Exactly solvable pieces for the spin-1/2 Heisenberg model on a five-coordinated tetragonal net, J = (1, 1, −1/3)

Spins 1/2 sit on an infinite five-coordinated tetragonal net. Its 3D cell has eight sites (A1 to A8), and A6(1,1,0) is A6 shifted by (1,1,0) cells. Each cell's 20 bonds form three symmetry classes:
class 1, J₁ = 1: A1–A5, A1–A6(1,1,0), A2–A3, A2–A4, A3–A7, A4–A7, A5–A8(1,1,1), A6–A8(0,0,1) (making squares)
class 2, J₂ = 1: A1–A2, A1–A7(1,0,0), A2–A8, A3–A5, A3–A6(0,1,0), A4–A5(−1,−1,−1), A4–A6, A7–A8(0,0,1) (making chains)
class 3, J₃ = −1/3: A1–A3(1,0,0), A2–A5, A4–A8, A6–A7 (making dimers)
H = Σ J Sᵢ·Sⱼ counts each bond once, with ħ = 1. Bound the ground-state energy per site, e.

Decimal bounds are rounded outwards (lower ones down, upper ones up). Gaps and percentages come from the printed numbers.

Let cₖ be the mean of ⟨S·S⟩ over class k. The classes have 1, 1 and 1/2 bonds per site, so e = c₁ + c₂ − (1/6)c₃. An operator inequality on a small piece, averaged over its symmetry copies, constrains c₁, c₂ and c₃ in any state. Minimizing e under such constraints gives a lower bound. A piece's sites are numbered as listed, and a sum of spins shares its letter with its quantum number.

Single bonds allow −3/4 ≤ c₁, c₂, c₃ ≤ 1/4, so e ≥ −37/24, with the optimum c = (−3/4, −3/4, 1/4).

Stars.
(a) On the four-arm star {A1, A2, A5, A7(1,0,0), A6(1,1,0)}, K = S₂+S₃+S₄+S₅ and T = S₁+K give S₁·K = (1/2)T(T+1) − (1/2)K(K+1) − 3/8, with minimum −3/2 at (K, T) = (2, 3/2) (next −1 at (1, 1/2), then 0 at (0, 1/2)). Its bonds 1–3, 1–5 (class 1) and 1–2, 1–4 (class 2) give 2c₁ + 2c₂ ≥ −3/2, which the last optimum's −3 violates.
By c₃ ≤ 1/4 and (a), e = (1/6)(−c₃) + (1/2)(2c₁ + 2c₂) ≥ −1/24 − 3/4 = −19/24, now at c = (−1/2, −1/4, 1/4).

Simplices.
(b) On the triangle {A1, A2, A5}, T = S₁+S₂+S₃ gives S₁·S₂ + S₁·S₃ + S₂·S₃ = (1/2)T(T+1) − 9/8, with minimum −3/4 at T = 1/2 (next 3/4 at 3/2). Its bonds 1–3 (class 1), 1–2 (class 2) and 2–3 (class 3) give c₁ + c₂ + c₃ ≥ −3/4, which the last optimum's −1/2 satisfies.
They gain nothing, as c = (−1/2, −1/4, 1/4) still satisfies the one inequality kept for these pieces.

Complete multipartite pieces.
(c) On the square {A1, A3, A2, A5} (opposite corners first), K = S₁+S₂, L = S₃+S₄ and T = K+L give K·L = (1/2)T(T+1) − (1/2)L(L+1) − (1/2)K(K+1), with minimum −2 at (K, L, T) = (1, 1, 0) (next −1 at (1, 1, 1)). Its bonds 1–4, 2–3 (class 1) and 1–3, 2–4 (class 2) give 2c₁ + 2c₂ ≥ −2, which the last optimum's −3/2 satisfies.
They gain nothing, as c = (−1/2, −1/4, 1/4) still satisfies both inequalities kept for these pieces. The other is 4c₁ ≥ −2, from equal weights on the square {A1, A8(1,1,1), A5, A6(1,1,0)} (opposite corners first).

Pieces with weighted inner bonds gain nothing, as c = (−1/2, −1/4, 1/4) still satisfies all 51 inequalities kept for these pieces, which aren't listed here.

Trial states give upper bounds.
Put A2, A5, A6 and A7 down and A1, A3, A4 and A8 up in every cell. Then 8 of 8, 8 of 8 and 0 of 4 bonds are antiparallel, so c = (−1/4, −1/4, 1/4) and e ≤ −13/24 < −0.5416.
On each antiparallel bond, with i up and j down, now apply exp(−2iθ SˣᵢSʸⱼ), and write s = sin θ, u = cos θ. These gates commute, and a partner of spin S shortens a site's mean spin by u^(2S). Summing 2S over a site's partners gives m = 4. With g = uᵐ⁻¹, a gated bond's ⟨S·S⟩ is multiplied by gᵢgⱼ + s(gᵢ + gⱼ), and any other's by u^(2S) for each partner that its ends don't share:
  c₁ = −(1/4)u⁶ − (1/2)su³
  c₂ = −(1/4)u⁶ − (1/2)su³
  c₃ = (1/4)u⁴
At s = 0.26, c ≈ (−0.3197, −0.3197, 0.2173) and e ≤ −0.6756.
Or isolate the braced squares {A2, A5, A1, A3} and {A6, A7, A4, A8(0,0,1)}, repeated in every cell. Rotation-averaged ground states make all other bonds vanish. On {A2, A5, A1, A3}, K = S₁+S₂, L = S₃+S₄ and T = K+L give K·L − (1/3)S₁·S₂ = (1/2)T(T+1) − (1/2)L(L+1) − (2/3)K(K+1) + 1/4, with minimum −25/12 at (K, L, T) = (1, 1, 0). So e ≤ (−2 × 25/12)/8 = −25/48 < −0.5208.

Each row keeps the pieces above it, except in the last column. Gaps run from the exact fractions above to the −0.6756 of the gated state, relative to its magnitude.
pieces added | inequalities kept for these pieces (the strongest for each left side) | e ≥ | gap | e ≥ from these and single bonds
single bonds | 6 | −1.5417 | 128% | −1.5417
stars | 13 | −0.7917 | 17% | −0.7917
simplices | 1 | −0.7917 | 17% | −1.0417
complete multipartite pieces | 2 | −0.7917 | 17% | −1.0417
pieces with weighted inner bonds | 51 | −0.7917 | 17% | −0.7917
The last column also rests on:
  4c₁ + 4c₂ + c₃ ≥ −11/4, from weights 2 (1–2, 1–3, 1–4, 1–5) and 1 (4–5) on the 5-site piece {A1, A7(1,0,0), A6(1,1,0), A2, A5}
  for simplices, e = (7/6)(−c₃) + (c₁ + c₂ + c₃) ≥ −7/24 − 3/4 = −25/24
  for complete multipartite pieces, e = (1/6)(−c₃) + (1/2)(2c₁ + 2c₂) ≥ −1/24 − 1 = −25/24
  for pieces with weighted inner bonds, e = (5/12)(−c₃) + (1/4)(4c₁ + 4c₂ + c₃) ≥ −5/48 − 11/16 = −19/24
Of the inequalities kept in all rows together, 62 aren't printed above, as no bound in the table needs them.

So −0.7917 ≤ e ≤ −0.6756. The gated state leaves slack 0.0327 in c₃ ≤ 1/4 and 0.2212 in (a). Multiplied by 1/6 and 1/2, that is 5% and 95% of the gap of 0.1161. With e ≤ −0.6756, single bonds and the lettered inequalities force c₁ ≤ 0.117; c₂ ≤ 0.117; c₃ ≥ −0.064.